Stretching zero-point energy of GaH₂

Consider the 2 bonds of GaH₂, leaving out all other motion: 1 and 2 are Ga–H (1.599 Å, a = 1.47 Å⁻¹). With Δrᵢ a bond's extension and aᵢ its Morse parameter, let xᵢ = aᵢΔrᵢ ∈ ℝ, pᵢ = −i∂/∂xᵢ and yᵢ = 1 − exp(−xᵢ). Wilson's kinetic matrix and B3LYP/def2-TZVPP force constants, rounded and without couplings under 0.4%, give symmetric matrices g and f. In cm⁻¹, H = p·gp + y·fy, with

p·gp = 36.7(p₁² + p₂²) − 0.53p₁p₂,
y·fy = 21800(y₁² + y₂²) − 1500y₁y₂.

Bound its lowest eigenvalue E. All claims are about this model, not about experiment.

Bounds, including any figure marked "at least" or "at most", are rounded outwards (lower ones down, upper ones up); within lower bounds, ε and d·η/2 are rounded up, and the bonds' energies down, while the full N is shrunk slightly. The percentages below come from the printed numbers.

Uncoupled, each bond would be a Morse oscillator with energy √(gᵢᵢfᵢᵢ) − gᵢᵢ/4, in all 2·885.2857 = 1770.5714. Since |2gᵢⱼpᵢpⱼ| ≤ ε(gᵢᵢpᵢ² + gⱼⱼpⱼ²) for ε = |gᵢⱼ|/√(gᵢᵢgⱼⱼ), and likewise for f, paying for the cross terms leaves the shares (0.992, 0.992) of the gᵢᵢ and (0.965, 0.965) of the fᵢᵢ. So E ≥ 2·866.04 = 1732.08, and with one quantum in bond 1 the next level is at least 3409.56.

Completing a square with any vector field F(x) gives p·gp ≥ div F − F·g⁻¹F. Take F = N(y − η) for a matrix N with diagonal d, so that div F = Σdᵢ(1 − yᵢ), and put η = f⁻¹d/2. What remains is a quadratic form, and

E ≥ tr N − d·η/2 whenever f − Nᵀg⁻¹N ⪰ 0.

For N = diag(875.7, 875.7) that matrix has the pivots 904, 5.82, and E ≥ 1751.4 − 18.22. The choice N = √(gf) makes the matrix vanish. Its trace is half the sum of the harmonic frequencies 1751.5, 1826.0, which before their rounding is at least 1788.7561. It has d = (894.38, 894.38) and η = (0.0212, 0.0212), whose unrounded values give d·η/2 ≤ 19.0003. A rounded version that passes the test exactly is N = [894.37, −18.62; −18.62, 894.37], which gives 1769.740.

From above, take the product of exp(−bᵢ(1 − mᵢ)xᵢ + bᵢyᵢ), with b = (24.37, 24.37) and means ⟨y⟩ = m = (0.0212, 0.0212). Its energy is 875.418 (kinetic) + 875.578 (variances) + 18.921 (m·fm). Ritz's method multiplies it by polynomials in y. Each distance below is to the best opposite bound, 1769.756963 or 1769.756964, relative to the anharmonic correction 19.0003.

method | bound | distance | time
N diagonal | ≥ 1733.18 | 193% | 10 ms
N full (4 entries) | ≥ 1769.7558 | 0.0061% | 2 ms
degree 0 (1 function) | ≤ 1769.92 | 0.86% | 10 ms
degree 2 (6 functions) | ≤ 1769.7592 | 0.012% | 10 ms
degree 4 (15 functions) | ≤ 1769.756969 | 3.2×10⁻⁵% | 10 ms
degree 6 (28 functions) | ≤ 1769.756964 | 5.3×10⁻⁶% | 10 ms

Temple's inequality, with the variance 0.0002859 at degree 6 and the next level's bound 3409.56, gives E ≥ 1769.756963. That beats the full N. So 1769.756963 ≤ E ≤ 1769.756964 for GaH₂, and the uncoupled value is too high by at least 0.81.

Relative to the diagonal, bonds 1 and 2 are coupled by −0.007 in g and −0.034 in f, and their y's have correlation 0.014 in the Ritz state. Ignoring it costs at most 37 from below (N diagonal) and at most 0.17 from above (a product).

For other masses, recalculate the full N, and the Ritz value at degree 6 with b and m adapted to the new g. A deuteron on bond 1 makes g₁₁ = 18.64 and 1517.5085 ≤ E ≤ 1517.5092.

Gaps and ratios use the printed bounds unless stated. Intermediate decimals and uncertified values are each rounded from full precision. The final lower bound is from Temple's inequality. The rounded N that is printed proves less.